10 repelling beads joined by 12 springs

Classical beads a to j move in three dimensions. Each of the springs ab, aj, bc, bg, cd, de, di, ef, ej, fg, gh, hi has the energy r²/2, and each of the 45 pairs of beads adds 1/r³, r being their distance. Springs can cross. Enclose the lowest energy E₀.

Bounds are rounded outwards (lower ones down, upper ones up), the best c down, and energies in other dimensions up. Gaps come from the printed bounds.

For any w > 0, 1/r³ ≥ m(w) − wr²/2 with m = (5/2)(w/3)^(3/5), and equality at w = 3/r⁵. Giving each pair a weight w leaves Σ m(w) plus a quadratic form in the positions, with the matrix Ω = L − L(w), where L is the springs' graph Laplacian and L(w) that of the weights. So Ω ⪰ 0 proves E₀ ≥ Σ m(w).

Equal weights. The degrees are 2, 3, 2, 3, 3, 2, 3, 2, 2, 2, and det(λ − L) = λ(λ² − 5λ + 3)(λ² − 5λ + 5)²(λ³ − 9λ² + 23λ − 16). Its lowest nonzero root, 0.6972, must cover the eigenvalue 10w of L(w), so w = 0.06972 and E₀ ≥ 11.77.

Paths. There are 12, 18, 13, 2 pairs at graph distances D = 1, 2, 3, 4. Try w = c/D⁵. By Cauchy–Schwarz a pair's r² is at most D times the sum of r² along a shortest path, so it loads each spring there by c/D⁴, shared equally among such paths. The loads, divided by c, are
bg de: 1 + 4/16 + (25/6)/81 + (2/3)/256 = 1.304
ab di ej gh: 1 + 3/16 + (10/3)/81 + 1/256 = 1.2326
bc cd ef fg: 1 + 3/16 + (19/6)/81 + (1/3)/256 = 1.2279
aj hi: 1 + 2/16 + (7/3)/81 + (2/3)/256 = 1.1564
Loads up to 1 keep Ω ⪰ 0, so c ≈ 0.767. The unrounded c gives m ≈ 1.10279, 0.13785, 0.04084, 0.01723 and E₀ ≥ 16.28. Testing Ω directly allows c = 0.8542, for 17.36.

Free weights. E is convex in the Gram matrix of the beads, so its minimum in 9 dimensions is easy to find, and its unrounded distances give the best w, here rounded down.
pairs | D | r | w | m
ab di ej gh | 1 | 1.350 | 0.667 | 1.0142
aj hi | 1 | 1.321 | 0.746 | 1.0847
bc cd ef fg | 1 | 1.352 | 0.664 | 1.0115
bg de | 1 | 1.400 | 0.556 | 0.9093
ac ci fh fj | 2 | 2.128 | 0.0687 | 0.2593
ae bj dh gi | 2 | 2.173 | 0.0619 | 0.2436
ag bh dj ei | 2 | 2.377 | 0.0395 | 0.1860
bd eg | 2 | 2.144 | 0.0662 | 0.2536
bf ce cg df | 2 | 2.156 | 0.0643 | 0.2492
ad bi eh gj | 3 | 2.715 | 0.0203 | 0.1248
af ch cj fi | 3 | 2.457 | 0.0334 | 0.1682
ah ij | 3 | 3.527 | 0.00549 | 0.0569
be dg | 3 | 2.197 | 0.0585 | 0.2355
cf | 3 | 2.695 | 0.0211 | 0.1277
ai hj | 4 | 3.682 | 0.00443 | 0.0501
Ω has the diagonal 0.353, 0.802, 0.318, 0.802, 0.802, 0.318, 0.802, 0.353, 0.353, 0.353, and exact elimination finds only the positive pivots 0.353, 0.488, 0.154, 0.231, 0.413, 0.006, 0.09, 0.003, 0.0009. So E₀ ≥ 18.335. Weights of 14 digits (0.02 s) give 18.347205, and with the best of 150 descents in 3D,
18.347205 ≤ E₀ ≤ 18.347206.

Relative to the upper bound, the gap is 36% with equal weights, 11% with paths, 5.4% with the best c and under 0.0001% with free weights. The relaxed optimum spans 3 dimensions (numerically), with Σx² = 13.0, 5.16, 5.04 along its principal axes. The best energies found in 1D (53.3186) and in 2D (20.3262) obey the same bound.